24 spin-polarized electrons on Haldane's sphere at 2l = 29 with V₁ and V₃ repulsion

N = 24 spin-polarized electrons share the 30 orbitals of one Landau level on a sphere, a finite shell with l = 29/2. That is one flux quantum below the value 2l = (5/4) N of the conjugate Laughlin ν = 4/5 state. With n_m the number of pairs of angular momentum 2l − m (m odd), and Haldane's pseudopotentials V_m as coefficients,
H = n₁ + 0.75 n₃.
Bound the ground-state energy E.

After allowing for any numerical error, bounds are rounded outwards (lower ones down, upper ones up), and the certificate's constant down. Gaps come from the printed numbers.

The 15 numbers n_m ≥ 0 sum to 276. Spread evenly over the pair states they give 61.3862, the mean energy of all 593,775 states. The occupations 011111111111100001111111111110 of the L_z orbitals give E ≤ 59.0008. An unrestricted determinant (0.3 s) gives E ≤ 58.3629. The best vector in 11,963 occupation states (6 s) gives E ≤ 58.0501. Gaps to the best upper bound are given as shares of the 3.3361 gained below that mean.

Minimizing ⟨H⟩ over mean n_m, under conditions that every state obeys, bounds E from below. The rank-k density multipole has the square G_k = 24 + 2 Σ R_k(m) n_m ≥ 0, where the 6j symbol in R_k(m) = 30(−1)^m{29/2 29/2 29−m; 29/2 29/2 k} makes it a polynomial in x = (29 − m)(30 − m)/449.5 − 1: R₁ = x, R₂ = (2697 x² + 6 x − 899)/1792. The six holes form h_m = n_m − (3/5) w_m ≥ 0 pairs in a channel of w_m states, so n₁ ≥ 171/5, n₃ ≥ 159/5, n₅ ≥ 147/5 and so on.
The G_k with k ≤ 2 leave the bound at the trivial 0.
With G₁, …, G₃ alone, the minimum 30.2782 has n₁ ≈ 30.28, n₅ ≈ 124.46, n₁₅ ≈ 9.05 and n₁₇ ≈ 112.21, where R₃ ≈ 0.115, −0.415, 0.425, 0.288 and G₁ = G₂ = G₃ = 0. Dually, with rounded multipliers, every V_m ≥ 0.1805 + 0.5936 R₁ + 0.6069 R₂ + 0.4286 R₃, and Σ R_k n_m ≥ −12, so E ≥ 276·0.1805 − 12·1.6291 ≥ 30.2688.
With G₁, …, G₄ alone, the minimum 36.8863 has n₁ ≈ 36.89, n₅ ≈ 103.16, n₁₃ ≈ 47.93, n₁₅ ≈ 65.63 and n₂₉ ≈ 22.39, where R₄ ≈ −0.194, −0.006, −0.096, −0.335, 1.000 and G₁ = G₂ = G₃ = G₄ = 0. Dually, again with rounded multipliers, every V_m ≥ 0.2129 + 0.5666 R₁ + 0.6444 R₂ + 0.4527 R₃ + 0.1620 R₄, so E ≥ 276·0.2129 − 12·1.8257 ≥ 36.8520.
With G₁, …, G₅ alone, the minimum 37.2003 has n₁ ≈ 37.20, n₅ ≈ 101.69, n₁₃ ≈ 66.65, n₁₅ ≈ 41.20, n₂₃ ≈ 3.77 and n₂₅ ≈ 25.49, where R₅ ≈ −0.391, 0.331, −0.289, −0.027, 0.009, −0.423 and G₁ = G₂ = G₃ = G₄ = G₅ = 0.
With G₁, …, G₈ alone, the minimum 43.3506 has n₁ ≈ 37.23, n₃ ≈ 8.15, n₅ ≈ 79.36, n₉ ≈ 17.60, n₁₁ ≈ 56.94, n₁₇ ≈ 12.48, n₁₉ ≈ 57.05 and n₂₉ ≈ 7.17, where R₈ ≈ −0.348, 0.241, −0.300, 0.269, −0.086, 0.304, 0.210, 1.000 and G₁ = G₂ = G₃ = G₄ = G₆ = G₇ = G₈ = 0.
Each row gives the bound, and the multipole that its minimum violates most, both from unrounded n_m.
conditions | E ≥ | gap | worst multipole | time
G_k, k ≤ 2 | 0.0000 | 1740% | G₃ = −253 | <1 ms
G_k, k ≤ 3 | 30.2782 | 832% | G₇ = −99 | 1 ms
G_k, k ≤ 4 | 36.8863 | 634% | G₇ = −105 | 2 ms
G_k, k ≤ 5 | 37.2003 | 625% | G₈ = −111 | 2 ms
G_k, k ≤ 6 | 37.2003 | 625% | G₈ = −111 | 3 ms
G_k, k ≤ 8 | 43.3506 | 441% | G₉ = −104 | 3 ms
G_k, k ≤ 10 | 51.8802 | 185% | G₁₄ = −37 | 5 ms
G_k, k ≤ 12 | 52.0279 | 181% | G₁₄ = −47 | 7 ms
G_k, k ≤ 16 | 52.9319 | 153% | G₁₇ = −10 | 10 ms
G_k, k ≤ 20 | 53.4552 | 138% | G₂₁ = −5.2 | 20 ms
G_k, k ≤ 28 | 53.5133 | 136% | all ≥ 0 | 30 ms
all G_k, holes | 58.0500 | 0.0030% | all ≥ 0 | 50 ms

A rounded certificate for the full linear program subtracts
h₁ + 0.75 h₃
from H, leaving the constant 58.0500000 and pair energies ≥ 0.0000000. So E ≥ 0 + 58.0500000 ≥ 58.0500.

In all, 58.0500 ≤ E ≤ 58.0501.

The mean n_m for m ≤ 19 at each optimum, and the structure factor from all the unrounded n_m (uncertified):
m | x | spread evenly | linear program | best trial
1 | 0.81 | 36.17 | 34.20 | 34.20
3 | 0.56 | 33.63 | 31.80 | 31.80
5 | 0.33 | 31.09 | 33.25 | 32.45
7 | 0.13 | 28.55 | 27.00 | 29.93
9 | −0.07 | 26.01 | 24.60 | 26.72
11 | −0.24 | 23.48 | 31.11 | 23.66
13 | −0.39 | 20.94 | 19.80 | 20.85
15 | −0.53 | 18.40 | 17.40 | 18.26
17 | −0.65 | 15.86 | 15.00 | 15.76
19 | −0.76 | 13.32 | 12.60 | 13.31
G_k/24 for k = 1, …, 12, linear program: 0, 0, 0.21, 0.51, 0.01, 0.37, 0.41, 0.10, 0.03, 0.37, 0.52, 0.12.
Best trial: 0.01, 0.04, 0.15, 0.39, 0.32, 0.24, 0.19, 0.22, 0.25, 0.28, 0.28, 0.27.

With the same H and other fluxes:
2l | E ≥ | E ≤
27 | 64.1071 | 64.1072
28 | 61.0948 | 61.0949
29 | 58.0500 | 58.0501
30 | 54.9758 | 54.9759
The cusp E(28) + E(30) − 2E(29) lies between −0.0296 and −0.0292, so it is negative.